Completing the square for H₈⁷⁺ as a tetrahedron with a larger concentric tetrahedron

Nuclei 1–4 (charge 1) are 0.64 from the origin along (1,1,1), (1,−1,−1), (−1,1,−1) and (−1,−1,1); nuclei 5–8 (charge 1) are 1.28 from the origin along (1,1,1), (1,−1,−1), (−1,1,−1) and (−1,−1,1). They are held fixed. An electron in ℝ³, at distances r₁, …, r₈ from them, has H = −½Δ − 1/r₁ − … − 1/r₈ in atomic units. We bound its ground energy E from below by an inequality that holds point by point.

Bounds are rounded outwards (lower ones down, upper ones up). Gaps, and the percentages of them closed, come from the printed numbers.

For any real vector field F, ‖∇ψ + Fψ‖² ≥ 0 shows that E is at least the infimum of W = V + ½div F − ½|F|², V being H's potential. With unit vectors uᵢ pointing away from the nuclei, div uᵢ = 2/rᵢ. So F = u₁ + u₂ + u₃ + u₄ + u₅ + u₆ + u₇ + u₈ cancels V exactly, but reaches |F| = 8 far away and proves only E ≥ −32.

The point group Td makes the sites within {1–4} and {5–8} equivalent. The distances are
site | to 1 | to 2 | to 3 | to 4 | to 5 | to 6 | to 7 | to 8
1 | 0 | 1.05 | 1.05 | 1.05 | 0.64 | 1.61 | 1.61 | 1.61
5 | 0.64 | 1.61 | 1.61 | 1.61 | 0 | 2.09 | 2.09 | 2.09

Keep those cusps but let F = Σ fᵢuᵢ weaken with tᵢ = rᵢ/(rᵢ + 1.2). Then V + ½div F = Σ [(fᵢ − Zᵢ)/rᵢ + ½uᵢ·∇fᵢ], Zᵢ being the charges. Tuning the coefficients, and then searching among round ones nearby, gives
f₁ = 1 − 2.8t₁ − 0.1t₁² + 1.7t₁(t₂+t₃+t₄) + 0.7t₁t₅ + 0.2t₁(t₆+t₇+t₈),
f₅ = 1 − 1.2t₅ − 2.9t₅² − 0.2t₅t₁ − 0.9t₅(t₂+t₃+t₄) + 0.8t₅(t₆+t₇+t₈),
and the others by symmetry. Far away every t is 1, so Σ fᵢ = 4×4.5 + 4×(−3.6) = 3.6 and W = −6.48. At some nearer points, in floating point, with W from the two rounded columns before it:
point | all tᵢ | all fᵢ | V + ½div F | ½F² | W
centroid | 0.35 0.35 0.35 0.35 0.52 0.52 0.52 0.52 | 0.86 0.86 0.86 0.86 −0.27 −0.27 −0.27 −0.27 | −6.930 | 0.000 | −6.930
midway 1–5 | 0.21 0.52 0.52 0.52 0.21 0.61 0.61 0.61 | 1.08 1.00 1.00 1.00 0.62 −0.85 −0.85 −0.85 | −5.135 | 0.716 | −5.851
midway 1–2 | 0.30 0.30 0.43 0.43 0.48 0.48 0.56 0.56 | 0.94 0.94 0.83 0.83 −0.16 −0.16 −0.47 −0.47 | −6.451 | 0.311 | −6.762
midway 1–6 | 0.40 0.21 0.48 0.48 0.52 0.40 0.58 0.58 | 0.93 1.02 0.86 0.86 −0.36 0.09 −0.61 −0.61 | −5.825 | 0.925 | −6.750
midway 5–6 | 0.35 0.35 0.51 0.51 0.47 0.47 0.60 0.60 | 1.05 1.05 0.96 0.96 −0.17 −0.17 −0.74 −0.74 | −5.259 | 1.493 | −6.752
At a nucleus W stays finite, but can depend on the direction of approach: −6.77 ± 0.15 at 1 and −5.92 ± 0.83 at 5. The lowest value that a search finds is −6.935, at the distances 0.81, 1.4, 0.81, 0.81, 1.2, 2.0, 1.2, 1.3 from the nuclei. Points prove nothing between them, so interval arithmetic covers space, up to symmetry, with about 40000 boxes, and proves W ≥ −6.94 in all of them and beyond. Hence E ≥ −6.94.

W is concave in the coefficients, so tuning them is a convex problem. The proved floors below come from unrounded coefficients, tuned with a penalty on their size and a margin far away to spare boxes; the last column is the optimum without those, on sample points and uncertified. If ten million boxes give no proof, the penalty is raised, and the table counts only the last try. Gaps are measured from the top of −6.7226 ≤ E ≤ −6.7215, which 20 Sturmian shells give in 1.6 s.
terms in fᵢ | coefficients | E ≥ | gap/(−E) | boxes | time | optimum
tᵢ | 2 | −8.39 | 25% | 6000 | 0.4 s | −8.37
up to tᵢ² | 4 | −7.18 | 6.8% | 300000 | 0.6 s | −7.17
up to tᵢ⁴ | 8 | −7.03 | 4.6% | 20000 | 0.4 s | −6.99
up to tᵢ², tᵢtⱼ | 10 | −6.819 | 1.5% | 1000000 | 10 s | −6.814
up to tᵢ³, tᵢtⱼ | 12 | −6.794 | 1.1% | 10000000 | 69 s | −6.785
up to tᵢ⁴, tᵢtⱼ, tᵢ²tⱼ, tᵢtⱼ² | 26 | −6.748 | 0.39% | 7000000 | 49 s | −6.726

From the optimum −7.17, two more powers of tᵢ close 40% of the gap, and the products tᵢtⱼ instead close 79%. Leaving out one product and its symmetric partners lowers the optimum −6.814 to −6.839 for t₁t₆ (1.61 apart) and −6.833 for t₅t₆ (2.09 apart), but widens the fourth row's optimal gap by under a fifth for t₁t₂ (1.05 apart) or t₁t₅ (0.64 apart).